Do 3dπ and 4fσ cross in FB¹³⁺?

An electron in ℝ³ has H = −½Δ − 9/r_A − 5/r_B in atomic units, with A and B fixed R apart. In ξ = (r_A+r_B)/R and η = (r_B−r_A)/R, the level 3dπ has axial angular momentum m = 1, no node in ξ and one node in η, and 4fσ has m = 0, no node in ξ and 3 nodes in η (the names are those of the united atom). Are their energies E(R) ever equal?

Bounds are rounded outwards (lower ones down, upper ones up). The column "apart by at least" and the percentage come from the printed bounds.

3dπ starts from charge 14's 3d as −98/9 − (28/9)R². 2pπ and 3dπ never cross, so at large R they end at −81/8 (n = 2 on A) and −9/2 (n = 3 on A), 3dπ with parabolic numbers n₁ = 0, n₂ = 1. There it is about −9/2 − 5/R − 5/(2R²).
4fσ starts from charge 14's 4f as −49/8 − (7/8)R². 1sσ, 2pσ, 3dσ and 4fσ never cross, so at large R they end at −81/2 (n = 1 on A), −25/2 (n = 1 on B), −81/8 (n = 2 on A) and −9/2 (n = 3 on A), 4fσ with parabolic numbers n₁ = 0, n₂ = 2. There it is about −9/2 − 5/R − 5/R².
These series put 3dπ lower at small R and 4fσ lower at large R.

With E = −2p²/R², 2r_Ar_B(H−E) is the sum of X = −∂(ξ²−1)∂ + m²/(ξ²−1) + p²(ξ²−1) − 14Rξ on ξ > 1 and Y = −∂(1−η²)∂ + m²/(1−η²) + p²(1−η²) − 4Rη on |η| < 1. 3dπ pairs X's lowest eigenvalue α with Y's second β, and 4fσ the lowest with the fourth. As α + β grows with p and vanishes at the level, a level is above a trial energy exactly when its α + β > 0 there. On Laguerre and Legendre series, X and Y are diagonal plus a sum of squares. Dropping the squares beyond a cut gives exact floors under α and β, and zeroing the coefficients beyond it gives ceilings.
At R = 1.3 and p = 2.8, 3dπ has α ≤ −12.0 and β ≤ 11.4, so α + β ≤ −0.6; 4fσ has α ≥ −15.5 and β ≥ 16.2, so α + β ≥ 0.7. So 3dπ < −2(2.8/1.3)² < 4fσ.
At R = 2 and p = 4.1, 3dπ has α ≥ −17 and β ≥ 18, so α + β ≥ 1; 4fσ has α ≤ −22.6 and β ≤ 22.0, so α + β ≤ −0.6. So 4fσ < −2(4.1/2)² < 3dπ.
Hence they cross between 1.3 and 2. At 2, cuts at N Laguerre and L Legendre terms give:
N | L | 4fσ | 3dπ | apart by at least | time
2 | 5 | [−9.69, −8.23] | [−8.39, −7.92] | overlap | 6 ms
2 | 7 | [−9.00, −8.72] | [−7.98, −7.95] | 0.74 | 5 ms
2 | 9 | [−8.776, −8.746] | [−7.965, −7.952] | 0.781 | 6 ms

Bisecting [1.3, 2], with cuts that enclose each level to 1/30 of their difference before rounding:
R | 3dπ | 4fσ | lower | N, L (each the larger of the two levels')
1.6 | [−8.863, −8.860] | [−8.931, −8.930] | 4fσ | 3, 9
1.5 | [−9.12, −9.11] | [−8.86, −8.85] | 3dπ | 3, 8
1.55 | [−8.989, −8.987] | [−8.901, −8.899] | 3dπ | 3, 9
1.58 | [−8.9112, −8.9110] | [−8.9199, −8.9198] | 4fσ | 3, 10
1.56 | [−8.963, −8.961] | [−8.908, −8.907] | 3dπ | 3, 9
1.57 | [−8.937, −8.936] | [−8.915, −8.913] | 3dπ | 3, 9
1.575 | [−8.9238, −8.9236] | [−8.9170, −8.9168] | 3dπ | 3, 10
A crossing lies in [1.575, 1.58], a range of 0.32%. The product RE falls as R grows, by the virial theorem, so the energy there is between 1.58×(−8.9111)/1.575 ≥ −8.940 and 1.575×(−8.9236)/1.58 ≤ −8.895, using long cuts for 3dπ's floor at 1.58 and its ceiling at 1.575.

There, uncertified, 3dπ has kinetic energy 4.93, ⟨ξ⟩ = 1.39 and ⟨η⟩ = −0.22 in its eigenfunctions of X and Y, and 4fσ has 9.86, 1.23 and −0.11, so the slopes differ by 4.93/1.58 ≈ 3.1.

Since RE falls, on a stretch [x, y] the difference 3dπ − 4fσ is at least (y × 3dπ's floor at y − x × 4fσ's ceiling at x)/y:
on [3.69, 4], (3.69×6.49 − 4×5.91)/4 ≥ 0.0770;
on [3.27, 3.69], (3.27×6.94 − 3.69×6.05)/3.69 ≥ 0.100;
on [2.7, 3.27], (2.7×7.72 − 3.27×6.3)/3.27 ≥ 0.0743;
on [2.17, 2.7], (2.17×8.53 − 2.7×6.83)/2.7 ≥ 0.0255;
on [2, 2.17], (2×8.74 − 2.17×7.63)/2.17 ≥ 0.425.
That excludes a crossing from 2 to 4.